⁹Be in the p3/2–p1/2 shell model with pairing and quadrupole forces

⁹Be is modelled as two protons and three neutrons outside an inert ⁴He core, in the finite basis of the orbits 0p3/2 and 0p1/2 at ε = 0 and 3 MeV. They interact only through isovector pairing of time-reversed states, with G = 1 MeV (so that a J = 0 pair in one orbit gains (j + ½)G), and the force −1.5 MeV·(r₁r₂/b²)² P₂(cos θ₁₂) between distinct nucleons, for oscillator orbitals of length b. Bound the ground-state energy E, the lowest of 62 levels.

After allowing for any numerical error, bounds are rounded outwards (lower ones down, upper ones up). Gaps come from the printed numbers, and each set of other percentages is rounded to sum to 100%, counting any unlisted rest.

Diagonal elements of the interaction V, in MeV:
p3/2–p3/2, J = 0…3: −3.88, −0.38, 1.13, −0.38
p3/2–p1/2, J = 1, 2: −1.88, −0.38 (T = 0) and 1.88, 0.38 (T = 1)
p1/2–p1/2, J = 0, 1: −1.00, 0
Between J = 0 pairs in p3/2, p1/2, V ≈ [−3.88, −4.07; −4.07, −1.00].

Average over all determinants of protons (p3/2)², neutrons (p3/2)³. Pair counts times means of the unrounded V, isospin 0 then 1, are 3.75·(−0.375) + 6.25·0.292 for p3/2–p3/2. With Σε = 0, this centroid gives E ≤ 0.42.

H is the sum over 10 pairs of V + (ε₁ + ε₂)/4, whose lowest eigenvalues, with their (J, T), are at least −6.305 (0, 1), −3.280 (1, 0), −0.376 (3, 0) and 0.064 (2, 1). So E ≥ 10·(−6.305) ≥ −63.05. By Sasaki's bound one pair state holds at most (5 − 1)/2 = 2 pairs, so filling the multiplets gives E ≥ 6·(−6.305) + 4·(−3.280) ≥ −50.95.

Minimizing ⟨H⟩ over two-body density matrices that obey necessary conditions gives a lower bound. Coupled to good angular momentum, the matrix has 15 entries, with ⟨T²⟩ ≥ 3/4. D, Q and G require ⟨O†O⟩ ≥ 0 for O = aa, a†a† and a†a, and T1 and T2 require ⟨O†O + OO†⟩ ≥ 0 for a†a†a† and a†a†a, in blocks labelled by the rank and isospin of O. Where a row's optimum clearly violates a block not yet imposed, one is named.
conditions | blocks, largest size | E ≥ | gap | violated eigenvalue | time
D | 6, 3 | −63.05 | 518% | G(1, 0): −1.4 | 10 ms
DQ | 12, 3 | −63.05 | 518% | G(1, 0): −1.4 | 20 ms
DG | 14, 4 | −16.54 | 65% | T1(1/2, 1/2): −0.13 | 30 ms
DQG | 20, 4 | −16.54 | 65% | T1(1/2, 1/2): −0.13 | 30 ms
+T1 | 27, 5 | −13.69 | 37% | T2(3/2, 1/2): −0.030 | 40 ms
+T2 | 36, 17 | −13.37 | 34% | – | 80 ms
From above, Hartree–Fock (80 ms) gives −5.03 and diagonalization (62 states, 10 ms) gives −9.85. So −13.37 ≤ E ≤ −9.85 MeV, with the lower bound from the +T2 row, whose own certificate isn't printed. Gaps to that upper bound are shares of 10.27 MeV, the trial state's gain below the centroid.

In the trial state, the DQG certificate's squares make up its gap of 6.69 MeV (G 99%, D 1%). Of its 8 G blocks, these matter most. Listed, from unrounded values, are the lowest eigenvalue at the DQ optimum, the MeV lost if the block is dropped, its squares' value in the trial state, and the main transitions in its leading square.
block | eigenvalue | loss | value | transitions
(1, 0) | −1.38 | 13 | 2.67 | 44% p3/2→p3/2, 27% p1/2→p1/2, 19% p1/2→p3/2
(3, 0) | −1.38 | 1.1 | 1.20 | 100% p3/2→p3/2
(2, 0) | −1.16 | 0.96 | 0.58 | 65% p1/2→p3/2, 35% p3/2→p1/2
(1, 1) | −0.15 | 0.86 | 2.19 | 44% p1/2→p3/2, 35% p3/2→p3/2, 15% p3/2→p1/2

The orbits' occupations (uncertified), and the number of pairs in the fullest J = 0 isotriplet, with I the total spin:
optimum | p3/2 | p1/2 | pairs | ⟨I²⟩
DQ | 3.68 | 1.32 | 10.00 | −44.4
DQG | 3.99 | 1.01 | 2.55 | 0.0
+T1 | 4.20 | 0.80 | 2.52 | 0.2
+T2 | 4.29 | 0.71 | 2.40 | 0.1
Hartree–Fock | 4.37 | 0.63 | 1.14 | 8.6
diagonalization | 4.27 | 0.73 | 1.75 | 3.8
The +T2 optimum is still no state, as an odd number of nucleons has ⟨I²⟩ ≥ 3/4.

The lowest level of each of these spins, with the same H, has these two lower bounds and upper bound:
I | DQG | +T2 | E ≤
1/2 | −16.19 | −13.26 | −8.56
3/2 | −14.76 | −11.79 | −9.85
5/2 | −12.23 | −8.00 | −5.50
7/2 | −7.72 | −2.21 | −0.88
9/2 | −0.72 | 5.87 | 5.96
These figures can't order I = 1/2 against I = 3/2. Above the I = 3/2 level, I = 5/2 lies at 1.85 to 6.29, I = 7/2 lies at 7.64 to 10.91 and I = 9/2 lies at 15.72 to 17.75 MeV.